How a Zeeman field on C6 polarizes the rest of terephthalonitrile

Terephthalonitrile, C₈H₄N₂, has the SMILES N#Cc1ccc(C#N)cc1, whose order numbers its heavy atoms. It is held planar, with these (y, z) in Å and their images under y → −y and z → −z: N1 (0, 3.99), C2 (0, 2.83), C3 (0, 1.40), C4 (−1.22, 0.69). Hydrogens lie on the outer bisectors, with C–H = 1.09 Å. Ĥ is the Coulomb Hamiltonian of 10 π electrons (56 more are frozen) in 10 orbitals: π₁² π₂² π₃² π₄² π₅² of Hartree–Fock (RHF) in 6-31G, and the 5 virtual π combinations closest to the STO-3G space. Its rounded integrals define a finite-basis problem, not the continuum one. Energies are in Eh, with totals counted from E(RHF) = −413.994 Eh. The Fock levels are π₁ −0.588 (16% each on C3 and C6), π₂ −0.537 (22% each on C2 and C7), π₃ −0.482 (22% each on N1 and N8), π₄ −0.393, π₅ −0.371 (24% each on C3 and C6), π₆ 0.098 (21% each on C3 and C6), π₇ 0.185, π₈ 0.263 (18% each on C2 and C7), π₉ 0.364 (22% each on C2 and C7) and π₁₀ 0.447 (16% each on C3 and C6). Percentages are uncertified weights of orbitals on atoms and, below, of vectors in excitations i → a of the RHF determinant (only the largest are listed).

ψ is the lowest of 5048 ¹Ag states (in D₂h), with energy E₀. Let O_b be the π spin S_z on atom b, in Löwdin-orthogonalized projections of the valence STO-3G functions. Adding −εO_a to Ĥ, where a is C6, changes ⟨O_b⟩ by εR_b to first order. Bound R_b, first when b is C4. Bounds are rounded outwards. Widths are taken from the printed bounds; other table entries, intermediate steps and diagnostics use unrounded values.

As an exception, the self-response's ratio to the uncoupled one comes from the printed numbers. Its range is rounded outwards.

R_b = 2⟨f|K⁻¹|g⟩, where K = Ĥ − E₀, and f and g are O_aψ and O_bψ, both triplets. An untimed diagonalization, then verified, supplies ψ and the gap in K ⪰ Δ for each symmetry in which f has a part:
symmetry | states | lowest state | Δ | f consists of | ‖f‖ | ‖g‖ | ⟨f, g⟩
³Ag | 7408 | 38% π₃ → π₆ | 0.247 | 29% π₅ → π₁₀ and 26% π₁ → π₆ | 0.2545 | 0.125 | −0.0293
³B₁u | 7508 | 62% π₅ → π₆ | 0.158 | 35% π₅ → π₆ and 15% π₅ → π₉ | 0.3054 | 0.2699 | 0.0459

For any x and y, with residuals r = f − Kx and s = g − Ky, J = ⟨f, y⟩ + ⟨x, s⟩ is off by ⟨r|K⁻¹|s⟩. As ‖2K⁻¹ − 1/Δ‖ ≤ 1/Δ, R_b lies in 2J + (⟨r, s⟩ ± ‖r‖‖s‖)/Δ, summed over symmetries (Barnsley–Robinson). With x = y = 0 this is (−0.02930 ± 0.2545×0.1250)/0.247 + (0.04586 ± 0.3054×0.2699)/0.158 ≈ [−0.48, 0.83]. Taking x = f/ω, with f's mean excitation energy ω = 0.397 and 0.272, and y likewise, gives 0.2387 + (−0.003491 ± 0.09743×0.04233)/0.247 + (0.02300 ± 0.2087×0.1527)/0.158 ≈ [0.15, 0.59]. Later rows make J stationary in larger spaces: the span of O_cψ over all atoms c, or excitations of the determinant. Widths are relative to the uncertified R_b = 0.347.
x and y | dimension | ms | 2J | centre shift | ± | R_b | relative width | R_a
x = y = 0 | 0 | 670 | 0 | 0.172 | 0.65 | [−0.48, 0.83] | 378% | [0.00, 1.71]
x ∝ f, y ∝ g | 2 | 870 | 0.239 | 0.131 | 0.218 | [0.15, 0.59] | 127% | [1.01, 1.65]
span of all O_cψ | 7 | 780 | 0.266 | 0.137 | 0.174 | [0.22, 0.58] | 104% | [1.15, 1.56]
singles | 17 | 8300 | 0.164 | 0.429 | 0.936 | [−0.35, 1.53] | 542% | [0.67, 2.95]
up to doubles | 233 | 1300 | 0.138 | 0.447 | 0.946 | [−0.37, 1.54] | 550% | [0.75, 3.06]
up to triples | 1501 | 1800 | 0.324 | 0.145 | 0.306 | [0.16, 0.78] | 179% | [1.18, 1.95]
up to quadruples | 4989 | 6100 | 0.319 | 0.158 | 0.239 | [0.23, 0.72] | 141% | [1.22, 1.77]
up to quintuples | 9927 | 9100 | 0.3461 | 0.0075 | 0.0181 | [0.335, 0.372] | 11% | [1.271, 1.318]

The 7 vectors made from the correlated ψ give an interval 5.3 times narrower than the 233 excitations of the determinant.

For all atoms, beside the uncertified sum over uncoupled RHF orbitals:
b | bonds from C6 | ⟨f, g⟩ | uncoupled | x ∝ f, y ∝ g | span of all O_cψ | up to quintuples | first of all the trial spaces to fix the sign
C6 | 0 | 0.1580 | 0.359 | [1.01, 1.65] | [1.15, 1.56] | [1.271, 1.318] | x ∝ f, y ∝ g
C5, C9 | 1 | −0.0752 | −0.138 | [−0.96, −0.51] | [−0.95, −0.59] | [−0.736, −0.699] | x ∝ f, y ∝ g
C7 | 1 | −0.0158 | −0.014 | [−0.35, 0.05] | [−0.21, −0.07] | [−0.152, −0.122] | span of all O_cψ
C4, C10 | 2 | 0.0166 | 0.006 | [0.15, 0.59] | [0.22, 0.58] | [0.335, 0.372] | x ∝ f, y ∝ g
N8 | 2 | 0.0074 | 0.010 | [0.04, 0.33] | [0.13, 0.30] | [0.192, 0.225] | x ∝ f, y ∝ g
C3 | 3 | −0.0285 | −0.075 | [−0.91, −0.28] | [−0.82, −0.41] | [−0.582, −0.535] | x ∝ f, y ∝ g
C2 | 4 | 0.0029 | −1×10⁻⁵ | [−0.10, 0.30] | [0.01, 0.16] | [0.066, 0.095] | span of all O_cψ
N1 | 5 | −0.0068 | −0.016 | [−0.29, 0.00] | [−0.25, −0.08] | [−0.177, −0.143] | span of all O_cψ

The signs provably alternate with the number of bonds. By the best bounds on R_a, the self-response is 3.54 to 3.68 times the uncoupled one.